Rotational levels of ⁴⁰Ca¹²⁷I up to J = 80

For the ²Σ⁺ state of ⁴⁰Ca¹²⁷I, with electron spin ignored, let ρ = r/(2.892 Å) > 0 be the scaled bond length and z = 1 − 1/ρ. At rotational quantum number J, in cm⁻¹,

H_J = 0.06632(−d²/dρ² + J(J + 1)/ρ²) + V, V = 196900z² − 254000z³ − 277000z⁴ + 861000z⁵ + 20000000z⁶.

The constant B = 0.06632 belongs to the reduced mass 30.392 u. V was fitted to CCSD(T)/def2-TZVPP energies from 2.59 to 3.21 Å (rms error 0.9 cm⁻¹ about its unrounded minimum) and made to keep a single well outside that range; the rounded numbers define H_J.

Bound the lowest eigenvalue E(J) for J ≤ 80, and the rotational constant B₀ = 0.06632⟨1/ρ²⟩ of the J = 0 state. All claims are about this model, not about experiment.

Bounds, including the coefficients of linear ones, the range of B₀'s percentage change and any figure marked "at least", are rounded outwards (lower ones down, upper ones up). Gaps and percentages come from the printed numbers.

By Sturm's theorem V ≥ 166090(z − 0.00023)² − 0.06 for all z < 1. The right side is Kratzer's potential, 166090/ρ² − 332103.6/ρ + 166013.5. Its 1/ρ² term joins the centrifugal one, leaving a Coulomb problem at any J. With g = 166090/0.06632 = 2504372.74 and n = ½ + √(g + (J + ½)²),

E(J) ≥ 166090·0.99977²·(1 − g/n²) − 0.06.

At J = 0, n = 1583.021086 and E ≥ 104.8; at J = 80, n = 1585.067130 and E ≥ 532.8. The curve 166000(z − 0.0005)² − 1, also under V and with its own g = 2503015.68, gives a lower bound β on the next level when n is raised by 1.

Trial functions ρ^p exp(−bρ) have rational moments. For J = 0 take p = 1722 and b = 1720, so that (3444 − k)⟨zᵏ⁺¹⟩ = (4 − 2k)⟨zᵏ⟩ + k⟨zᵏ⁻¹⟩ and ⟨z⟩ = 0.00116, ⟨z²⟩ = 0.000291119, ⟨z³⟩ = 6.749×10⁻⁷, ⟨z⁴⟩ = 2.53×10⁻⁷, ⟨z⁵⟩ = 4.90×10⁻¹⁰ and ⟨z⁶⟩ = 3.68×10⁻¹⁰. The kinetic energy is 0.06632·1720²/3443 = 56.9855 and ⟨V⟩ = 57.3213 − 0.1714 − 0.0702 + 0.0004 + 0.0074. The sum ε, rounded up below, is an upper bound, and with the variance σ² Temple's lower bound is ε − σ²/(β − ε).

J | Kratzer's bound | p | b | ε | σ² | β | Temple's bound
0 | 104.8 | 1722 | 1720 | 114.074 | 9.29 | 313 | 114.026
20 | 132.6 | 1722.2 | 1720 | 141.868 | 9.28 | 340.7 | 141.821
40 | 213.3 | 1718.9 | 1716 | 222.561 | 9.35 | 421.3 | 222.513
60 | 346.8 | 1717.1 | 1713 | 356.021 | 9.38 | 554.4 | 355.973
80 | 532.8 | 1715.7 | 1710 | 542.030 | 9.39 | 740 | 541.982

At J = 80 the gap between the bounds, relative to the rotational energy 428.0, is 2.2% with Kratzer's curve (200 ms) and 0.011% with Temple's (70 ms, given β). Mixing in the powers ρ^(p−2) to ρ^(p+2) gives [542.015902, 542.015916], or 3.3×10⁻⁶% (4 ms, given β, p and b), and with ρ^(p−4) to ρ^(p+4) the gap is 2.3×10⁻⁷% (7 ms). Those nine functions give 114.059259 ≤ E(0) ≤ 114.059260, 141.854228 ≤ E(20) ≤ 141.854229, 222.547180 ≤ E(40) ≤ 222.547181, 356.006890 ≤ E(60) ≤ 356.006891 and 542.015913 ≤ E(80) ≤ 542.015914.

H_J is linear in λ = J(J + 1), so E is a minimum of linear functions and concave in λ. It lies above the chord from λ = 0 to 6480, and below the line given by the J = 0 trial function, whose ⟨1/ρ²⟩ is 3440²/(3444·3443). For all 81 values of J at once,

114.059 + 0.0660426λ ≤ E(J) ≤ 114.074 + 0.0661853λ.

At J = 40 (λ = 1640) this reads 222.368864 ≤ E ≤ 222.617892. The chord loses 0.18 there, against 9.2 for Kratzer's curve.

B₀ is the slope at λ = 0, so it lies between the slopes of the chords on either side. The operator is just as well defined for the unphysical λ = ±¼. Thirteen functions give E ≥ 114.0427126071 at λ = −¼, E ≤ 114.0592595847 at 0 and E ≥ 114.0758065592 at ¼, so 0.066187898 ≤ B₀ ≤ 0.066187911. Zero-point motion thus changes the rotational constant of ⁴⁰Ca¹²⁷I by −0.1992% to −0.1991%. Dunham's first-order estimate, with ω = 2√(0.06632·196900) and a₁ = −254000/196900 − 2, is B + 3B²(1 + a₁)/ω = 0.066187788, too low by at least 1.0×10⁻⁷.

Concavity also makes the rigid rotor E(0) + B₀λ an upper bound. Its certified excess, beside the usual centrifugal estimate (0.06632²/196900)λ², is:

J | excess | estimate
20 | [0.0039471, 0.0039547] | 0.00394041
40 | [0.060230, 0.060255] | 0.060080
60 | [0.300074, 0.300125] | 0.299230
80 | [0.940924, 0.941011] | 0.93798

At J = 80 the estimate is too low by at least 0.0029.

Gaps and ratios use the printed bounds unless stated. Intermediate decimals and uncertified values are each rounded from full precision.